Interpolating in the repulsion: masses 1.1, 1 and ∞ and charges −1, −0.9 and 1.05

In the 3D continuum (ħ = 1), three particles with masses 1.1, 1 and ∞ and charges −1, −0.9 and 1.05 have
H = 5p₁²/11 + p₂²/2 + 0.9/r₁₂ − 1.05/r₁₃ − 0.945/r₂₃.
E is the bottom of the spectrum, with particle 3 fixed.

Final and intermediate bounds are rounded outwards (lower ones down, upper ones up), with their coefficients rounded in the safe direction. Gaps come from the printed bounds.

1. Bazley's bound. Without 0.9/r₁₂ the ground state is exp(−1.155r₁₃ − 0.945r₂₃), at −0.606375 − 0.4465125 = −1.0528875, and the next level is 0.334884375 higher. That alone gives E ≥ −1.0529. The bare ground state has ⟨r₁₂⟩ = 3/2.31 + 3/1.89 − (3·1.155² + 7·1.155·0.945 + 3·0.945²)/(2·2.1³) ≤ 2.113, so by Cauchy–Schwarz 0.9/r₁₂ is at least 0.9/2.113 times its projector. That lifts this one state and leaves the next level where it is.
E ≥ −1.0528875 + min(0.9/2.113, 0.334884375) ≥ −0.7181. Let E(c) be the energy with c/r₁₂ as the repulsion. The same value −0.718003125 already bounds E(0.708), since 0.334884375·2.113 ≤ 0.708, so the rest of the repulsion has gone unused.

2. A coupling at which nothing binds. Below the threshold, the deeper atom's energy, E(c) would be an eigenvalue (HVZ theorem), with an eigenfunction ψ. Following Lieb, take the inner product of its equation with r₁₃ψ. The p₁² term is positive by Hardy's inequality, particle 2's atom minus E(c) is positive, and particle 1's attraction gives minus its coupling. Adding the same for r₂₃ψ, c⟨(r₁₃ + r₂₃)/r₁₂⟩ is less than the sum of the attractive couplings, and it is at least c by the triangle inequality. At c = 1.05 + 0.945 = 1.995 no eigenvalue can lie below the threshold, so E(1.995) = −0.606375.

3. Chords. E(c) is an infimum of linear functions, so it lies above its chords. More is true: after the best dilation a state has √(−⟨H⟩) = (net attraction)/(2√(kinetic energy)), which is linear in c, so their supremum √(−E) is convex and lies below its chords.
On the chord from c = 0 to 1.995, E = E(0.9) gives the far end the weight 0.9/1.995 = 60/133:
E ≥ −(73/133)·1.0528875 − (60/133)·0.606375 ≥ −0.8515,
E ≥ −((73/133)·√1.0528875 + (60/133)·√0.606375)² ≥ −0.8363.
On the chord from c = 0.708 to 1.995, E = E(0.9) gives the far end the weight (0.9 − 0.708)/(1.995 − 0.708) = 64/429:
E ≥ −(365/429)·0.718003125 − (64/429)·0.606375 ≥ −0.7014,
E ≥ −((365/429)·√0.718003125 + (64/429)·√0.606375)² ≥ −0.7008.

4. A trial state. Any state's mean energy bounds E from above. Put r₁₂ = x + y, r₁₃ = x + z, r₂₃ = y + z, with volume r₁₂r₁₃r₂₃ dx dy dz. For the weight exp(−αx − βy − γz), let Π = αβγ. In units of 1/Π³, the overlap (the integral of 1) is 2(α + β + γ)(αβ + αγ + βγ) − 4Π, and the integral of 1/r₁₂ is 2α²β² + (α + β + γ)Π. By parts, ψ = e^(−F) has ⟨p²⟩ = ⟨∇²F⟩/2. Between two exponentials with exponents a, b and a′, b′ at a particle, its p² gives (a + b)(a′ + b′) − (ab′ + a′b)(1 − cos θ), with θ the angle there, and the integral of 1 − cos θ₁ is 4α²(β + γ). Take ψ = φ + χ/2, with φ = exp(2r₁₂ − 6r₁₃ − 6r₂₃) and χ = exp(−7r₁₃ − r₂₃).
φ² has (α, β, γ) = (8, 8, 24), Π = 1536 and overlap 2·40·448 − 4·1536 = 29696. 1/r₁₂ gives 2·64² + 61440 = 69632, 1/r₁₃ gives 2·192² + 61440 = 135168 and 1/r₂₃ gives 2·192² + 61440 = 135168.
Then p₁² gives −2·69632 + 6·135168 = 671744 and p₂² gives −2·69632 + 6·135168 = 671744. The kinetic energy is (5/11)·671744 + (1/2)·671744 = 7053312/11 and the net attraction is −0.9·69632 + 1.05·135168 + 0.945·135168 = 206991.36.
φχ has (α, β, γ) = (11, 5, 20), Π = 1100 and overlap 2·36·375 − 4·1100 = 22600. 1/r₁₂ gives 2·55² + 39600 = 45650, 1/r₁₃ gives 2·220² + 39600 = 136400 and 1/r₂₃ gives 2·100² + 39600 = 59600. The three 1 − cos θ give 12100, 3100 and 25600.
Then p₁² gives 28·22600 + 14·12100 = 802200 and p₂² gives 4·22600 + 2·3100 = 96600. The kinetic energy is (5/11)·802200 + (1/2)·96600 = 4542300/11 and the net attraction is −0.9·45650 + 1.05·136400 + 0.945·59600 = 158457.
χ² has (α, β, γ) = (14, 2, 16), Π = 448 and overlap 2·32·284 − 4·448 = 16384. 1/r₁₂ gives 2·28² + 14336 = 15904, 1/r₁₃ gives 2·224² + 14336 = 114688 and 1/r₂₃ gives 2·32² + 14336 = 16384.
Then p₁² gives 7·114688 = 802816 and p₂² gives 16384. The kinetic energy is (5/11)·802816 + (1/2)·16384 = 4104192/11 and the net attraction is −0.9·15904 + 1.05·114688 + 0.945·16384 = 121591.68.
Relative to φ², the other two have the weights (384/275)³ ≈ 2.722674 and (1/4)·(24/7)³ ≈ 10.07580. The sums are about 256310 for the norm, 5524870 for the kinetic energy and 1863550 for the attraction.
Multiplying the exponents by λ gives ⟨H⟩ ≤ 21.556λ² − 7.2706λ. At λ ≈ 0.1686, E ≤ −7.2706²/(4·21.556) ≤ −0.6130.

Result: −0.7008 ≤ E ≤ −0.6130. Relative to the threshold's magnitude, 0.606375, the gaps are 72.5% (no repulsion), 17.3% (Bazley), 39.3% (chord from 0), 36.8% (its square-root form), 14.6% (chord from 0.708) and 14.5% (square-root chord from 0.708). A large basis gives −0.6148 (uncertified), 0.086 above the lower bound and 0.0018 below the upper. The last particle's binding energy is between 0.00662 and 0.0945.

Second case. Three particles with masses 1.1, 1 and ∞ and charges −1, −0.8 and 1.05 have
H = 5p₁²/11 + p₂²/2 + 0.8/r₁₂ − 1.05/r₁₃ − 0.84/r₂₃.

1. Bazley's bound. Without 0.8/r₁₂ the ground state is exp(−1.155r₁₃ − 0.84r₂₃), at −0.606375 − 0.3528 = −0.959175, and the next level is 0.2646 higher. That alone gives E ≥ −0.9592. The bare ground state has ⟨r₁₂⟩ = 3/2.31 + 3/1.68 − (3·1.155² + 7·1.155·0.84 + 3·0.84²)/(2·1.995³) ≤ 2.272, so by Cauchy–Schwarz 0.8/r₁₂ is at least 0.8/2.272 times its projector.
E ≥ −0.959175 + min(0.8/2.272, 0.2646) ≥ −0.6946. The same value −0.694575 already bounds E(0.602), since 0.2646·2.272 ≤ 0.602, so the rest of the repulsion has gone unused.

2. A coupling at which nothing binds. At c = 1.05 + 0.84 = 1.89 no eigenvalue can lie below the threshold, so E(1.89) = −0.606375.

3. Chords.
On the chord from c = 0 to 1.89, E = E(0.8) gives the far end the weight 0.8/1.89 = 80/189:
E ≥ −(109/189)·0.959175 − (80/189)·0.606375 ≥ −0.8099,
E ≥ −((109/189)·√0.959175 + (80/189)·√0.606375)² ≥ −0.8001.
On the chord from c = 0.602 to 1.89, E = E(0.8) gives the far end the weight (0.8 − 0.602)/(1.89 − 0.602) = 99/644:
E ≥ −(545/644)·0.694575 − (99/644)·0.606375 ≥ −0.6811,
E ≥ −((545/644)·√0.694575 + (99/644)·√0.606375)² ≥ −0.6807.

4. A trial state. Take ψ = φ + 0.9χ, with φ = exp(3r₁₂ − 8r₁₃ − 8r₂₃) and χ = exp(−9r₁₃ − r₂₃).
φ² has (α, β, γ) = (10, 10, 32), Π = 3200 and overlap 2·52·740 − 4·3200 = 64160. 1/r₁₂ gives 2·100² + 166400 = 186400, 1/r₁₃ gives 2·320² + 166400 = 371200 and 1/r₂₃ gives 2·320² + 166400 = 371200.
Then p₁² gives −3·186400 + 8·371200 = 2410400 and p₂² gives −3·186400 + 8·371200 = 2410400. The kinetic energy is (5/11)·2410400 + (1/2)·2410400 = 25309200/11 and the net attraction is −0.8·186400 + 1.05·371200 + 0.84·371200 = 552448.
φχ has (α, β, γ) = (14, 6, 26), Π = 2184 and overlap 2·46·604 − 4·2184 = 46832. 1/r₁₂ gives 2·84² + 100464 = 114576, 1/r₁₃ gives 2·364² + 100464 = 365456 and 1/r₂₃ gives 2·156² + 100464 = 149136. The three 1 − cos θ give 25088, 5760 and 54080.
Then p₁² gives 45·46832 + 27·25088 = 2784816 and p₂² gives 5·46832 + 3·5760 = 251440. The kinetic energy is (5/11)·2784816 + (1/2)·251440 = 15307000/11 and the net attraction is −0.8·114576 + 1.05·365456 + 0.84·149136 = 417342.24.
χ² has (α, β, γ) = (18, 2, 20), Π = 720 and overlap 2·40·436 − 4·720 = 32000. 1/r₁₂ gives 2·36² + 28800 = 31392, 1/r₁₃ gives 2·360² + 28800 = 288000 and 1/r₂₃ gives 2·40² + 28800 = 32000.
Then p₁² gives 9·288000 = 2592000 and p₂² gives 32000. The kinetic energy is (5/11)·2592000 + (1/2)·32000 = 13136000/11 and the net attraction is −0.8·31392 + 1.05·288000 + 0.84·32000 = 304166.4.
Relative to φ², the other two have the weights 1.8·(400/273)³ ≈ 5.661931 and 0.81·(40/9)³ = 640/9. The sums are about 2604875 for the norm, 95099270 for the kinetic energy and 24545020 for the attraction.
Multiplying the exponents by λ gives ⟨H⟩ ≤ 36.509λ² − 9.4227λ. At λ ≈ 0.1290, E ≤ −9.4227²/(4·36.509) ≤ −0.6079.

Result: −0.6807 ≤ E ≤ −0.6079. Relative to the threshold's magnitude, 0.606375, the gaps are 57.9% (no repulsion), 14.3% (Bazley), 33.3% (chord from 0), 31.7% (its square-root form), 12.1% (chord from 0.602) and 12.0% (square-root chord from 0.602). A large basis gives −0.6088 (uncertified). The last particle's binding energy is between 0.00152 and 0.0744.